Heat-bath dynamics of binary sequences without 0110 or 1111

Each site of an infinite chain holds 0 or 1. There may be no string 0110 and no string 1111. A configuration's weight has a factor 1/2 for each 1. At rate 1 each site is redrawn given all the others. Bound the generator's gap Δ in equilibrium.

All bounds are rounded outwards (lower ones down, upper ones up). The percentage width comes from the printed bounds, as does the percentage after “at least”, which is rounded down.

Minus the generator is H = Σhᵢ, with projectors hᵢ = 1 − (conditional average over site i). In each context, with a dot for that site, the odds of 0:1 are
2:1 in 000·000 000·001 000·010 000·011 001·100 001·101 010·000 010·001 010·010 010·011 100·000 100·001 100·010 100·011 101·100 101·101 and 4 more
Elsewhere its value is forced.
The moves connect all fillings of 4 or more sites, so only constants are invariant.

H² is H plus anticommutators, and only nearby ones can be negative. They obey {hᵢ,hⱼ} ≥ −c(hᵢ + hⱼ), with c the largest canonical correlation below 1 between the two sites, given the rest. The leading cases at each distance, one for each nonzero value:
context | joint weights | c²
000··000 | [[2,1], [1,0]] | 1²/(3·1·3·1) = 1/9
000··100 | [[4,0], [2,1]] | 4²/(4·3·6·1) = 2/9
001·1·100 | [[2,1], [1,0]] | 1²/(3·1·3·1) = 1/9
So c ≤ 0.472, 1/3 and 0 at distances 1, 2 and 3: H² ≥ (1 − 2Σc)H has coefficient −0.611 and fails.

The transfer matrix on 000, 001, 010, 011, 100, 101, 110, 111 is [[2,1,0,0,0,0,0,0], [0,0,2,1,0,0,0,0], [0,0,0,0,2,1,0,0], [0,0,0,0,0,0,0,1], [2,1,0,0,0,0,0,0], [0,0,2,1,0,0,0,0], [0,0,0,0,2,1,0,0], [0,0,0,0,0,0,2,0]]/2. From x⁴(8x⁴ − 8x³ − 4x² − 1) = 0 its top eigenvalue is 1.402, with left vector (1, 0.5000, 0.5000, 0.2500, 0.4020, 0.2010, 0.06359, 0.08916) and right (1, 0.8040, 1, 0.2544, 1, 0.8040, 1, 0.7133). Unrounded, these give P(0000) = 0.26851, P(0001) = 0.10794, P(0010) = 0.13426, P(0011) = 0.01708, P(0100) = 0.13426, P(0101) = 0.05397, P(0111) = 0.02394, P(1000) = 0.10794, P(1001) = 0.04339, P(1010) = 0.05397, P(1011) = 0.00686, P(1100) = 0.01708, P(1101) = 0.00686, P(1110) = 0.02394.

Upper bounds. A test function Σₓe^(ikx)uₓ gives Δ ≤ f/S, its Dirichlet form over its variance, per site. Below, [w] is 1 where the string w occurs and 0 elsewhere. For u = [0] at k = π, f sums probability × rate × |change|² over one direction of each move that contributes: 0(1→0)0 0.1882 × 2/3 × 1; 1(1→0)1 0.02394 × 2/3 × 1. S is the Fourier sum of the covariances at all distances, and both come from unrounded values. The best few distinct bounds from each length of string, with k the best multiple of π/2 or π/3 for each u:
u | mean | covariance at distance 0, 1, … | k | S | f | Δ ≤
[0] | 0.740 | 0.192, −0.0197, 0.0172 | π | 0.2975 | 0.1414 | 0.476
[01] | 0.212 | 0.167, −0.0450, 0.00896 | π | 0.2975 | 0.1414 | 0.476
[11] | 0.0479 | 0.0456, 0.0216, −0.00229 | π/2 | 0.04977 | 0.03192 | 0.642
[000] | 0.376 | 0.235, 0.127, 0.0498 | π | 0.108 | 0.0742 | 0.688
[011] | 0.0239 | 0.0234, −0.000573, −0.000573 | π | 0.02503 | 0.01596 | 0.638
[0111] | 0.0239 | 0.0234, −0.000573, −0.000573, −0.000573 | π | 0.02503 | 0.01596 | 0.638
Optimizing u on 4, 5, 6, 7, 9 sites (6, 11, 19, 33, 102 parameters, 0.2 s) gives Δ ≤ 0.25724, 0.25691, 0.25687, 0.25687, 0.25687 at k = π.

Lower bounds. Let εₘ be the least nonzero level of m consecutive terms with the worst fixed boundary. Terms more than 3 apart commute, so their products are ≥ 0, and ‖h‖ ≤ 1. Squaring the block and adding its translates, as Knabe did, then gives Δ ≥ (mεₘ − 3²)/(m − 3), which no length below makes positive. A semidefinite program also finds a γ for which H² − γH splits into positive m-term pieces and positive distant products, so Δ ≥ γ.
m | largest matrix | εₘ ≥ | that boundary | unknowns in the program | γ | seconds
4 | 10 | 1/3 | 001…100 | 405 | 0.2524 | 0.4
5 | 18 | 0.3324 | 000…000 | 1393 | 0.25657 | 2
6 | 31 | 0.3108 | 000…000 | – | not run | 0.03
7 | 55 | 0.2983 | 000…000 | – | not run | 0.06
8 | 96 | 0.2897 | 000…000 | – | not run | 0.1
9 | 169 | 0.2836 | 000…000 | – | not run | 0.4

So 0.25657 ≤ Δ ≤ 0.25687, a width of 0.12% of the upper bound. The level ε₉ exceeds Δ by at least 10%.